Temple and Schur bounds for Mn₄ as a butterfly

All 4 sites are Mn²⁺ (s = 5/2). H = Σ J Sᵢ·Sⱼ over 5 bonds (model values, cm⁻¹):
J = 7 on 2–3
J = 6 on 1–3, 1–4, 2–4
J = 4 on 1–2
Bound E(S), the lowest energy of total spin S, and find the ground state's spin.

Bounds are rounded outwards (lower ones down, upper ones up), and the squared elements w and the terms of Schur's sum are rounded up. Errors and differences come from the printed numbers.

With S(…) summing spins, H is H₀ = 4 S₁·S₂ + 6 S(1,2)·S(3,4) plus V = S₂·S₃. If S(1,2) and S(3,4) have spins a and b, H₀ has Kambe's levels ε = −a(a+1) − 3 b(b+1) + 3 S(S+1) − 35. Also S₂·S₃ ≥ −(5/2)×(5/2 + 1) = −8.75.

By Weyl, a sector's nth level is at least its nth ε − 8.75; ρ is this bound for n = 2. Its first Kambe state has ⟨H⟩ = η ≥ E, where each bond of V adds J × projection factors × the dot product of the groups it joins. V's squared elements w to other states follow from 6j symbols, and only nonzero ones are listed. Temple gives E ≥ η − Σw/(ρ − η) if η < ρ. The Schur complement gives E ≥ L if L < ρ and Σ w/(ε − 8.75 − L) ≤ η − L.

S = 0, 6 multiplets: (a, b) = (5, 5) at ε = −155, (4, 4) at −115, (3, 3) at −83, (2, 2) at −59, …
  η = −155 + 1×(1/2)×(1/2)×(−30) = −162.5, and ρ = −123.75.
  To (4, 4) at −115: w < 1.91
  Temple: E ≥ −162.5 − 1.91/38.75 ≥ −162.5493.
  Schur: L = −162.5493 works, as 1.91/38.7993 ≤ 0.04923 ≤ 0.0493.

S = 1, 15 multiplets: (a, b) = (5, 5) at ε = −149, (4, 5) at −139, (5, 4) at −119, (4, 4) at −109, …
  η = −149 + 1×(1/2)×(1/2)×(−29) = −156.25, and ρ = −147.75.
  To (4, 5) at −139: w = 3/8 = 0.375
  To (5, 4) at −119: w = 3/8 = 0.375
  To (4, 4) at −109: w < 1.8334
  Temple: E ≥ −156.25 − 2.5834/8.5 ≥ −156.5540.
  Schur: L = −156.3542 works, as 0.375/8.6042 + 0.375/28.6042 + 1.8334/38.6042 ≤ 0.043584 + 0.01311 + 0.047493 = 0.104187 ≤ 0.1042.

Diagonalization certifies −162.544975 ≤ E(0) ≤ −162.544974. Errors from that upper end, relative to η − E ≈ −162.5 + 162.544974 = 0.044974, with Schur and Ritz keeping the lowest Kambe states exactly:
  Weyl: ≥ −163.75 (2679%)
  Temple: ≥ −162.5493 (9.6%)
  1 state: ≥ −162.5493 (9.6%), ≤ −162.5 (100%)
  2 states: ≥ −162.544982 (0.018%), ≤ −162.544887 (0.19%)
  3 states: ≥ −162.544975 (<0.01%), ≤ −162.544974 (<0.01%)
Second-order perturbation theory, −162.5 − 1.91/40 ≈ −162.5478, is too low by 6.3% of η − E.

For other spins Weyl gives E(2) ≥ −145.75 from (5, 5), E(3) ≥ −127.75 from (5, 5), E(4) ≥ −103.75 from (5, 5), and no less for the rest. So S = 0 is lowest, by between −156.3542 + 162.544974 = 6.190774 and −156.25 + 162.544975 = 6.294975 cm⁻¹.